Moment hierarchy for a compass–Heisenberg-type model on the octahedral lattice, K = (1, 1, 1), J = −0.1

Spins 1/2 with Pauli matrices σ = (X, Y, Z) sit on the infinite octahedral lattice (corner-sharing octahedra, as the anions of a cubic perovskite). Its 3D cell has three sites (A1, A2, B), and B(−1,0,0) is B shifted by (−1,0,0) cells. Each cell's twelve bonds form three symmetry classes:
class 1, K₁ = 1: x-bonds A1–B, A1–B(−1,0,0), A2–B(0,0,1), A2–B(0,−1,1) (making sheets)
class 2, K₂ = 1: y-bonds A1–B(0,0,1), A1–B(−1,0,1), A2–B, A2–B(0,−1,0) (making sheets)
class 3, K₃ = 1: x-bonds A1–A2, A1–A2(−1,0,0), A1–A2(0,1,0), A1–A2(−1,1,0) (making sheets)
H = Σ K σᵞᵢσᵞⱼ + J Σ σᵢ·σⱼ counts each bond once, with J = −0.1. Here γ is the bond's own axis. Bound the ground-state energy per site, e.

Bounds and proved ranges are rounded outwards (lower ends down, upper ends up). Gaps and percentages come from the printed numbers.

Let k₁, k₂, k₃ be the means of ⟨σᵞσᵞ⟩ over each class and c₁, c₂, c₃ those of ⟨σ·σ⟩ over each class. Then e = (4/3)k₁ + (4/3)k₂ + (4/3)k₃ − (2/15)c₁ − (2/15)c₂ − (2/15)c₃. One bond is diagonal in Bell states, with levels −0.7, −1.1, 0.9, 0.9. Term by term, e ≥ −4 × 1.1 = −4.4000.

Any state bounds e from above. These repeat a unit along the given cell vectors, perhaps with commuting or disjoint gates on top, so that interval arithmetic can evaluate them on the infinite lattice.
optimized unit | repeated by | e ≤
six unentangled spins | (1,0,0) (0,1,0) (0,0,2) | −2.5333
six spins with 24 commuting gates exp(−iθSᶻSᶻ), one a bond, in local axes | (1,0,0) (0,1,0) (0,0,2) | −2.6088
one 12-site cluster | (1,1,0) (1,−1,0) (0,0,2) | −2.5764
two 12-site clusters joined by six 4-site gates | (2,0,0) (1,0,−2) (0,2,0) | −2.6004

The matrix ⟨P†Q⟩ over any list of operators is positive semidefinite in every state. A ground state averaged over symmetries keeps its energy, so entries can be equated under translations and 8 point operations, and many vanish or coincide by spin symmetries and time reversal. Optimizing over the remaining entries, or moments, is a semidefinite program, whose dual certificate is verified in interval arithmetic. Lists are centred on A1 and B, with 1 included, and reach is the sum of an operator's sites' distances from the centre, in bonds. For example, with A1, B, B(0,0,1), A2 as sites 0 to 3, the matrix's real part includes
P \ Q | X₀ | X₁ | X₂ | iZ₀Y₂ | iZ₀Y₃
X₀ | 1 | k₁ | ⟨X₀X₂⟩ | k₂ | ⟨Y₀Y₃⟩
X₁ | k₁ | 1 | ⟨X₁X₂⟩ | 0 | 0
X₂ | ⟨X₀X₂⟩ | ⟨X₁X₂⟩ | 1 | −⟨Z₀Z₂⟩ | 0
iZ₀Y₂ | k₂ | 0 | −⟨Z₀Z₂⟩ | 1 | ⟨Y₂Y₃⟩
iZ₀Y₃ | ⟨Y₀Y₃⟩ | 0 | 0 | ⟨Y₂Y₃⟩ | 1

rung | operators added (how many at each centre) | moments | e ≥ | relative gap to −2.6088 | seconds
1 | X, Y, Z to reach 1 (27+27); H's own bond strings to reach 1 (24+24) | 45 | −2.6620 | 2.0% | <0.1
2 | X, Y, Z to reach 3 (321+321); H's own bond strings to reach 2 (48+48) | 762 | −2.6620 | 2.0% | 1
3 | other Pauli strings on bonds to reach 2 (96+96) | 1023 | −2.6192 | 0.40% | 2
4 | X, Y, Z to reach 4 (699+699); H's own bond strings to reach 4 (288+288) | 5226 | −2.6179 | 0.35% | 61

Starting from rung 3's −2.6192, each group of operators is either dropped or extended by one shell, and the extensions' gains were used to choose rung 4:
operators | e ≥ if dropped | next reach (how many) | moments | e ≥ if extended
X, Y, Z | −2.6617 | 4 (699+699) | 1611 | −2.6179
H's own bond strings | −2.6192 | 3 (168+168) | 2904 | −2.6192
other Pauli strings on bonds | −2.6620 | not run | – | –
Dropping other Pauli strings on bonds costs most, 0.0428 or 412% of that rung's gap. Of the extensions that were run, that of X, Y, Z gains most, 0.0013 or 13% of that rung's gap.

Rung 4 raises the −4.4000 found by hand to −2.6179, with a separate certificate that isn't printed. So −2.6179 ≤ e ≤ −2.6088, which is 0.0755 to 0.0846 below the unentangled state's −2.5333. Diagonalizing 12 sites with periods (1,1,1) (1,1,−1) (1,−1,1) gives an uncertified −1.5353, which the upper bound rules out for the infinite lattice. Minimizing and maximizing a mean under rung 3 and e ≤ −2.6088 bounds it too.
symmetry-averaged mean | rung 4, uncertified | best trial state | proved range
k₁ | −0.959 | −0.966 | −0.983 to −0.923
k₂ | −0.120 | −0.103 | −0.171 to −0.076
k₃ | −0.971 | −0.976 | not run
c₁ | −0.907 | −0.920 | not run
c₂ | 0.960 | 0.977 | not run
c₃ | −0.924 | −0.938 | −1.017 to −0.819

At other values of J, rung 3 and a state with commuting gates, its repeating unit and angles chosen afresh for each row, give these bounds, beside some of the rung's uncertified means:
J | e ≥ | e ≤ | relative gap | c₁ | c₂ | c₃
−0.7 | −3.0278 | −2.9935 | 1.1% | 0.89 | 0.95 | 0.89
−0.5 | −2.3815 | −2.2695 | 4.9% | 0.15 | 0.90 | 0.15
−0.3 | −2.4244 | −2.4031 | 0.89% | −0.74 | 0.94 | −0.76
0.1 | −2.8793 | −2.8672 | 0.42% | −1.02 | 0.96 | −1.02
0.3 | −3.1891 | −3.1636 | 0.81% | −1.11 | 0.92 | −1.06
0.7 | −3.9720 | −3.8330 | 3.6% | −1.17 | 0.38 | −0.95